Nucleation of superconductivity in a film in a stepped magnetic field

The linearized Ginzburg–Landau operator H = −∂²/∂x² + (−i∂/∂y − A(x))² acts in the continuum strip, with ∂ψ/∂x = 0 at x = 0 and ∂ψ/∂x = −½ψ at x = 1. The field B = A′ is 0 for 0 < x < 0.5 and 1 for 0.5 < x < 1, and A(0) = 0. Enclose E, the bottom of the spectrum.

Bounds are rounded outwards (lower ones down, upper ones up), and the least values of G and the parabolas' minima are rounded down. Gaps come from the printed numbers.

Here A = 0 and x − 0.5 in turn. For ψ = e^(iky)f(x), the potential for f is (A − k)², with lowest level E(k).

From above, take f = 35 − 4x − 4x² on 0 < x < 1.
x | ∫f² | ∫f′² | ∫Af² | ∫A²f²
0 to 0.5 | 5671/10 | 56/3 | 0 | 0
0.5 to 1 | 4411/10 | 152/3 | 12493/120 | 28267/840
The best k is ⟨A⟩ ≈ 0.10326, with energy 0.06877 + 0.03338 − 0.01066 + 0.36154 (the last from the boundary), so E ≤ 0.454.

At k = 0.1, for any continuous F, expanding ∫(f′ + Ff)² ≥ 0 bounds E(k) by the least of G = F′ − F² + (A − 0.1)².
x | F | G | least
0 to 0.25 | 0.44x | 0.45 − 0.1936x² | 0.437
0.25 to 0.5 | −0.01 + 0.48x | 0.4899 + 0.0096x − 0.2304x² | 0.437
0.5 to 0.75 | −0.03 + 0.52x | 0.8791 − 1.1688x + 0.7296x² | 0.412
0.75 to 1 | −0.03 + 0.52x | 0.8791 − 1.1688x + 0.7296x² | 0.411
The boundary terms have the right sign, as F(0) = 0 ≥ 0 and F(1) = 0.49 ≤ 0.5, so E(0.1) ≥ 0.411, against an uncertified estimate of 0.450.

A ranges from 0 to 0.5, and beyond those k the potential only rises. In between, E(k) − k² is a minimum of functions linear in k, so it's concave and lies above its chords. Fine step potentials bound E(k) at each node:
k | E(k) ≥ | parabola below E back to the last node (rounded) | its minimum
0 | 0.460 | – | –
0.5 | 0.605 | k² − 0.2100k + 0.4600 | 0.448 at 0.11
The weakest stretch, 0 to 0.5, gives E ≥ 0.448.

Finite elements at k = 0.104 give E ≤ 0.449551. Adding nodes where the bound is weakest, with each E(k) bounded to five places:
nodes | weakest k | lower | gap/max abs(B) | seconds
2 | 0.11 | 0.44922 | 3.3e-4 | 0.03
3 | 0.11 | 0.449517 | 3.4e-5 | 0.04
With 3 nodes, the parabolas stay above the unrounded upper bound outside [0, 0.5], so any minimizing k lies there.

At k = 0.104, ⟨x⟩ ≈ 0.46, ⟨(A − k)²⟩ ≈ 0.0227 and E″ ≈ 2.0, and the regions hold 0.5567 and 0.4433 of the state (uncertified).